Two electrons in BH₂⁵⁺, with neighbouring nuclei 0.4 bohr apart

Nuclei of charges 5, 1 and 1 are fixed in that order on a line, 0.4 bohr apart. In atomic units and in the continuum, an electron has h = −∇²/2 − Σ Zₖ/rₖ. Bound the lowest level E of H = h₁ + h₂ + 1/r₁₂.

Final and intermediate bounds are rounded outwards (lower ones down, upper ones up). Gaps come from the printed bounds.

1. The united atom. Sharing the kinetic energy and the repulsion as 5/7, 1/7, 1/7 makes H an average of ions of charge 7. Their bare ground state has ⟨r₁₂⟩ = 5/16, so Bazley's projection gives E ≥ −49 + min(16/5, 147/8) = −45.8.

2. The two lowest levels e₁ and e₂ of h. With K = (κ² − ∇²)/2, each 1/rₖ is K/κ on e^(−κrₖ) and at most K/(2κ) on its K-orthogonal complement (Coulomb Sturmians). In K's inner product their normalized overlap is S = (1 + κd)e^(−κd) at distance d. So h's nth level is at least −κ²/2 if Σ Zₖ + λₙ ≤ 2κ, where λₙ is the nth largest eigenvalue of SₖₗZₗ.
At κ = 6.08, S is at most 0.3016 (d = 0.4) and 0.0453 (d = 0.8), and λ₁ is at most the largest row sum with the weights 1, 0.37, 0.082:
nucleus 1: 5 + 0.37·0.3016 + 0.082·0.0453 ≤ 5.116
nucleus 2: 1 + (5.082·0.3016)/0.37 ≤ 5.143
nucleus 3: 1 + (0.37·0.3016 + 5·0.0453)/0.082 ≤ 5.124
As 7 + 5.143 ≤ 2·6.08, e₁ ≥ −6.08²/2 ≥ −18.49.
At κ = 4.25, S, rounded up by less than 0.001, is 0.494 and 0.147, and by interlacing λ₂ is at most the largest absolute row sum after removing nucleus 1:
nuclei 2 and 3: 1 + 0.494 = 1.494
As 7 + 1.494 ≤ 2·4.25, e₂ ≥ −9.04. Without repulsion, E ≥ −2·18.49 = −36.98.

3. Projecting on the unknown orbital. With Δ = e₂ − e₁, the dipole sum rule limits each coordinate's variance in h's ground state to 1/(2Δ), so ⟨r₁₂⟩ ≤ √(3/Δ) for two electrons in it. Bazley's bound 2e₁ + min(√(Δ/3), Δ) rises with both levels, so their lower bounds may stand in.
E ≥ −2·18.49 + min(√(9.45/3), 9.45) ≥ −35.21.

4. A trial state. Put both electrons in e^(−s) at nucleus 1, with s = 4.8r. Its kinetic energy is (1/2)·4.8², its self-repulsion is (5/8)·4.8, and its potential is 4.8·v(s), with v = 1/s − (1/s + 1)e^(−2s).
Charge 5 at the centre: v = 1.
Charge 1 at distance 0.4: s = 1.92 and v ≥ 0.48814.
Charge 1 at distance 0.8: s = 3.84 and v ≥ 0.25983.
So E ≤ 4.8² − 9.6·(5 + 0.48814 + 0.25983) + (5/8)·4.8 ≤ −29.14.

Result: −35.21 ≤ E ≤ −29.14. Relative to the trial state's total binding, 29.14, the gaps are 57.2% (united atom), 26.9% (no repulsion) and 20.8% (sum rule). A Gaussian basis gives e₁ ≈ −16.25 and e₂ ≈ −6.79 (uncertified), with which step 3 would give −30.72. Every triplet lies above −18.49 − 9.04 = −27.53, so at least 1.61 above E.

Second case. Nuclei of charges 5, 1 and 1 are fixed in that order on a line, 0.8 bohr apart.

1. The united atom. As in the last case.

2. The two lowest levels e₁ and e₂ of h.
At κ = 6.02, S is at most 0.0472 (d = 0.8) and 0.0007 (d = 1.6), and λ₁ is at most the largest row sum with the weights 1, 0.059, 0.01:
nucleus 1: 5 + 0.059·0.0472 + 0.01·0.0007 ≤ 5.003
nucleus 2: 1 + (5.01·0.0472)/0.059 = 5.008
nucleus 3: 1 + (0.059·0.0472 + 5·0.0007)/0.01 ≤ 1.629
As 7 + 5.008 ≤ 2·6.02, e₁ ≥ −6.02²/2 ≥ −18.13.
At κ = 4.09, S, rounded up by less than 0.001, is 0.163 and 0.011, and by interlacing λ₂ is at most the largest absolute row sum after removing nucleus 1:
nuclei 2 and 3: 1 + 0.163 = 1.163
As 7 + 1.163 ≤ 2·4.09, e₂ ≥ −8.37. Without repulsion, E ≥ −2·18.13 = −36.26.

3. Projecting on the unknown orbital.
E ≥ −2·18.13 + min(√(9.76/3), 9.76) ≥ −34.46.

4. A trial state. Put both electrons in e^(−s) at nucleus 1, with s = 4.7r. Its kinetic energy is (1/2)·4.7², its self-repulsion is (5/8)·4.7, and its potential is 4.7·v(s), with v = 1/s − (1/s + 1)e^(−2s).
Charge 5 at the centre: v = 1.
Charge 1 at distance 0.8: s = 3.76 and v ≥ 0.26527.
Charge 1 at distance 1.6: s = 7.52 and v ≥ 0.13297.
So E ≤ 4.7² − 9.4·(5 + 0.26527 + 0.13297) + (5/8)·4.7 ≤ −25.71.

Result: −34.46 ≤ E ≤ −25.71. Relative to the trial state's total binding, 25.71, the gaps are 78.1% (united atom), 41.0% (no repulsion) and 34.0% (sum rule). A Gaussian basis gives e₁ ≈ −14.39 and e₂ ≈ −5.87 (uncertified), with which step 3 would give −27.09.

Third case. Nuclei of charges 5, 1 and 1 are fixed in that order on a line, 1.4 bohr apart.

1. The united atom. As in the last case.

2. The two lowest levels e₁ and e₂ of h.
At κ = 6.01, S is at most 0.0021 (d = 1.4) and 0.0001 (d = 2.8), and λ₁ is at most the largest row sum with the weights 1, 0.01, 0.01:
nucleus 1: 5 + 0.01·0.0021 + 0.01·0.0001 ≤ 5.001
nucleus 2: 1 + (5.01·0.0021)/0.01 ≤ 2.053
nucleus 3: 1 + (0.01·0.0021 + 5·0.0001)/0.01 ≤ 1.053
As 7 + 5.001 ≤ 2·6.01, e₁ ≥ −6.01²/2 ≥ −18.07.
At κ = 4.02, S, rounded up by less than 0.001, is 0.024 and 0.001, and by interlacing λ₂ is at most the largest absolute row sum after removing nucleus 1:
nuclei 2 and 3: 1 + 0.024 = 1.024
As 7 + 1.024 ≤ 2·4.02, e₂ ≥ −8.09. Without repulsion, E ≥ −2·18.07 = −36.14.

3. Projecting on the unknown orbital.
E ≥ −2·18.07 + min(√(9.98/3), 9.98) ≥ −34.32.

4. A trial state. Put both electrons in e^(−s) at nucleus 1, with s = 4.7r. Its kinetic energy is (1/2)·4.7², its self-repulsion is (5/8)·4.7, and its potential is 4.7·v(s), with v = 1/s − (1/s + 1)e^(−2s).
Charge 5 at the centre: v = 1.
Charge 1 at distance 1.4: s = 6.58 and v ≥ 0.15197.
Charge 1 at distance 2.8: s = 13.16 and v ≥ 0.075987.
So E ≤ 4.7² − 9.4·(5 + 0.15197 + 0.075987) + (5/8)·4.7 ≤ −24.11.

Result: −34.32 ≤ E ≤ −24.11. Relative to the trial state's total binding, 24.11, the gaps are 90.0% (united atom), 49.9% (no repulsion) and 42.3% (sum rule). A Gaussian basis gives e₁ ≈ −13.57 and e₂ ≈ −4.76 (uncertified), with which step 3 would give −25.43.